Sum-rule bounds on the Van Vleck susceptibility of AlBr

AlBr has a bond of 2.34 Å, with z pointing from Al to Br. Ĥ is the Coulomb Hamiltonian of 8 electrons (40 more are frozen) in 8 orbitals: 11σ² 5π⁴ 12σ² of Hartree–Fock (RHF) in aug-cc-pVDZ, and the 4 virtual combinations spanning their coupled response to a magnetic field along x. Its rounded integrals define a finite-basis problem, not the continuum one. Energies are in Eh, with totals counted from E(RHF) = −2814.371 Eh. The Fock levels are 11σ −0.513 (63% on Br), 5π −0.416 (97% on Br), 12σ −0.330 (76% on Al), v₁ 0.034, v₂ 0.397, v₃ 0.407 and v₄ 0.463. Percentages are uncertified weights of orbitals on atoms and, below, of vectors in excitations i → a of the RHF determinant (only the largest are listed).

ψ is the lowest of 480 ¹A₁ states (in C₂v). An excited state n, at ω above it, has strength s = |⟨n|L_x|ψ⟩|², with the electrons' angular momentum taken about the centre of nuclear charge. Bound ξ_xx = ½Σs/ω in atomic units, from the sums m_k = Σsωᵏ, which are expectation values in ψ, and a sharp floor under ω. Bounds are rounded outwards. Widths are taken from the printed bounds; other table entries, intermediate steps and diagnostics use unrounded values.

L_x takes ψ into 444 excited ¹B₂ states, as 62% 12σ → v₁, 18% 5π → v₃ and 10% 5π → v₄. The lowest (97% 12σ → v₁) has ω ≥ Δ = 0.192. Both ψ and Δ come from an untimed diagonalization, and are then verified. The sums are m₀ = 6.18000, m₁ = 2.25240, m₂ = 1.19147 and m₃ = 0.786848. Putting every ω at Δ gives Unsöld's ξ_xx ≤ ½m₀/Δ = 3.0900/0.192 ≈ 16.1. The mean is a₁ = m₁/m₀ = 0.36447, so by convexity ξ_xx ≥ 3.0900/0.36447 ≈ 8.47. With the variance b₁² = m₂/m₀ − a₁² ≈ 0.05996, the worst case is a 2×2 matrix with elements a₁, b₁ and a* that has one level at Δ. That needs a* = 0.192 + 0.05996/(0.36447 − 0.192) ≈ 0.5397, so ξ_xx ≤ 3.0900/(0.36447 − 0.05996/0.5397) ≈ 12.20. From m₃ the true element is a₂ ≈ 0.5871, and 3.0900/(0.36447 − 0.05996/0.5871) ≈ 11.77 is a lower bound again. In general the sums through m_2k fix k Lanczos steps, and ξ_xx = ½m₀/(a₁ − b₁²/(a₂ − b₂²/…)). As the derivatives of 1/ω alternate in sign, this is too low when cut off after a_k (Gauss), and too high when closed by the a* that puts a pole at Δ (Radau):
k | a_k | b_k | a* | ξ_xx ≥ | ≤ | width/middle
1 | 0.3645 | 0.2449 | 0.5397 | 8.47 | 12.20 | 36%
2 | 0.5871 | 0.1880 | 0.9371 | 11.77 | 12.11 | 2.8%
3 | 1.465 | 0.5993 | 0.8722 | 11.978 | 12.064 | 0.72%
4 | 1.255 | 0.5692 | 1.039 | 12.030 | 12.055 | 0.21%
5 | 1.260 | 0.4880 | 1.270 | 12.0491 | 12.0537 | 0.038%
6 | 2.272 | 1.035 | 1.260 | 12.0513 | 12.0531 | 0.015%

The 6 steps take 0.5 ms. At k = 2, Gauss puts the rounded strengths 4.369 at 0.207 and 1.811 at 0.745, and Radau 4.045 at 0.192, 1.962 at 0.661 and 0.172 at 1.036. The uncertified spectrum's main lines are 3.95 at 0.192 (97% 12σ → v₁), 0.224 at 0.358 (81% 11σ → v₁) and 1.36 at 0.744 (46% 11σ → v₂). Radau's pole at Δ gives 87% of its bound, and the real level 85% of ξ_xx. The upper side has 15% of the unrounded slack.

For comparison, coupled Hartree–Fock with all electrons and all of aug-cc-pVDZ gives ξ_xx = 14.7 (uncertified).